Slowest relaxation of a stirred mixture of 4 species

N particles react by
2A ⇌ A + B, k = 1 forward, 1 back
2A ⇌ 2B, k = 1 forward, 1 back
A + C ⇌ B + C, k = 2 forward, 2 back
B + C ⇌ B + D, k = 3 forward, 1 back
2C ⇌ 2D, k = 9 forward, 1 back
at rates k·nn′/N, or k·n(n − 1)/N for like reactants. Bound the master equation's least nonzero decay rate Δ, over all compositions, as N → ∞.

All bounds are rounded outwards (lower ones down, upper ones up). The percentage width comes from the printed bounds.

Write dp/dt = −Hp/N. Detailed balance holds at A:B:C:D = 1:1:1:3, so H is similar to a sum of positive terms hᵢⱼ, one for each pair of particles. It conserves n(C) + n(D). Two particles: H = [[4,−1,−2], [−2,1,0], [−2,0,2]] on AA,AB,BB; H = [[2,−2,0], [−2,5,−1], [0,−3,1]] on AC,BC,BD; H = [[18,−2], [−18,2]] on CC,DD; and H = 0 on any other pair. So a pair term has norm 20.

Upper bounds. The fractions obey a′ = −3a² + ab − 2ac + 2b² + 2bc, b′ = 3a² − ab + 2ac − 2b² − 2bc, c′ = −3bc + bd − 18c² + 2d², d′ = 3bc − bd + 18c² − 2d². Near an equilibrium, linear observables are eigenfunctions up to an error of order 1/√N, so each nonzero eigenvalue x of the linearized dynamics is at least Δ. Among the species present, its matrix is minus the Jacobian. For absent species it is instead minus the rate matrix of one such particle in that background, which counts as lost when a reaction leaves two of them. A search for equilibria with low x gave these examples. By composition A:B:C:D,
1:1:0:0 has [[5,−5,0,0], [−5,5,0,0], [0,0,3,−1], [0,0,−3,1]]/2, x²(x − 2)(x − 5) = 0, so Δ ≤ 2.
0:0:1:3 has [[1,−1,0,0], [−1,1,0,0], [0,0,18,−6], [0,0,−18,6]]/2, x²(x − 1)(x − 12) = 0, so Δ ≤ 1.
1:1:6:18 has [[17,−17,0,0], [−17,17,0,0], [0,0,219,−73], [0,0,−219,73]]/26, x²(13x − 17)(13x − 146) = 0, so Δ ≤ 17/13.
1:1:1:3 has [[7,−7,0,0], [−7,7,0,0], [0,0,39,−13], [0,0,−39,13]]/6, x²(3x − 7)(3x − 26) = 0, so Δ ≤ 7/3.
1:1:2:6 has [[9,−9,0,0], [−9,9,0,0], [0,0,75,−25], [0,0,−75,25]]/10, x²(5x − 9)(x − 10) = 0, so Δ ≤ 9/5.

Lower bounds. H² sums products of pair terms that coincide (≥ 0), share one particle (T) or are disjoint (R ≥ 0). If T + tR ≥ κH for n particles and some fixed t, averaging over the n-subsets of N particles gives T + tR(n − 3)/(N − 3) ≥ κH(N − 2)/(n − 2). For large N the left side is at most H², so Δ ≥ κ/(n − 2). For n = 3, κ is the least generalized eigenvalue away from the zero mode. On the classes of connected states on which H acts:
AAA,AAB,ABB,BBB: H = [[12,−2,−2,0], [−6,6,−2,−6], [−6,−2,4,0], [0,−2,0,6]], T = [[102,−22,−16,12], [−66,36,−2,−36], [−48,−2,18,0], [12,−12,0,24]], 3κ³ − 48κ² + 225κ − 320 = 0, κ = 2.818
AAC,AAD,ABC,ABD,BBC,BBD: H = [[8,0,−3,0,−2,0], [0,4,0,−1,0,−2], [−6,0,8,−1,−4,0], [0,−2,−3,2,0,0], [−2,0,−2,0,12,−2], [0,−2,0,0,−6,4]], T = [[48,0,−25,1,−16,4], [0,0,3,−1,12,−4], [−50,2,50,−4,−44,4], [6,−2,−12,2,12,0], [−16,4,−22,2,96,−20], [12,−4,6,0,−60,16]], 14κ⁵ − 230κ⁴ + 1021κ³ − 498κ² − 1434κ + 488 = 0, κ = −1.042
ACC,ACD,ADD,BCC,BCD,BDD: H = [[22,0,−2,−4,0,0], [0,2,0,0,−2,0], [−18,0,2,0,0,0], [−4,0,0,28,−1,−2], [0,−2,0,−6,6,−2], [0,0,0,−18,−3,4]], T = [[160,0,−8,−172,2,8], [0,0,0,12,−2,0], [−72,0,0,72,0,0], [−172,2,8,418,−22,−22], [12,−2,0,−132,16,4], [72,0,0,−198,6,10]], 5κ⁵ − 76κ⁴ − 464κ³ + 4616κ² − 3064κ − 720 = 0, κ = −8.676
CCC,CDD: H = [[54,−2], [−54,2]], T = [[1944,−72], [−1944,72]], κ = 36
CCD,DDD: H = [[18,−6], [−18,6]], T = [[72,−24], [−72,24]], κ = 4
That proves nothing.
For n = 4, t = 1, κ is the least generalized eigenvalue away from the zero mode. On the classes of connected states on which H acts:
AAAA,AAAB,AABB,ABBB,BBBB: H = [[24,−3,−2,0,0], [−12,15,−4,−6,0], [−12,−6,10,−3,−12], [0,−6,−2,9,0], [0,0,−2,0,12]], T + R = [[504,−90,−44,24,24], [−360,246,−48,−96,48], [−264,−72,136,−18,−192], [96,−96,−12,90,0], [24,12,−32,0,120]], 19κ⁴ − 1010κ³ + 18792κ² − 145512κ + 399056 = 0, κ = 7.104
the 8 states connected to AAAC: κ = 1.469
the 9 states connected to AACC: κ = −1.185
the 8 states connected to ACCC: κ = −6.710
CCCC,CCDD,DDDD: H = [[108,−2,0], [−108,20,−12], [0,−18,12]], T + R = [[9720,−216,24], [−11664,432,−144], [1944,−216,120]], κ² − 100κ + 864 = 0, κ = 50 − 2√409
CCCD,CDDD: H = [[54,−6], [−54,6]], T + R = [[2160,−240], [−2160,240]], κ = 40
That proves nothing.

Lower bounds on Δ as n grows. Knabe's version uses only the n-particle gap ε and the pair term's norm, and the other columns are κ/(n − 2):
n | largest matrix | gap ε of H ≥ | Knabe (ε − 20)/(n − 2) | t = 0 | t = 1 | t = 100 | seconds
3 | 6 | 0.418 | none | fails (≈ −8.7) | fails (≈ −8.7) | fails (≈ −8.7) | 0.02
4 | 9 | 0.9783 | none | fails (≈ −3.5) | fails (≈ −3.4) | fails (≈ −2.8) | 0.02
5 | 12 | 1.512 | none | fails (≈ −1.7) | fails (≈ −1.5) | 0.230 | 0.04
7 | 20 | 2.431 | none | fails (≈ −0.48) | fails (≈ −0.20) | 0.369 | 0.06
10 | 36 | 3.705 | none | 0.0116 | 0.137 | 0.396 | 0.1
15 | 72 | 5.804 | none | 0.204 | 0.263 | 0.405 | 0.4
25 | 182 | 9.995 | none | 0.309 | 0.337 | 0.411 | 2

So 0.411 ≤ Δ ≤ 1, a width of 59% of the upper bound. A worst state (uncertified) at n = 25, t = 100 has mean composition 4:<1:24:72%, against 0:0:25:75% for the best equilibrium above.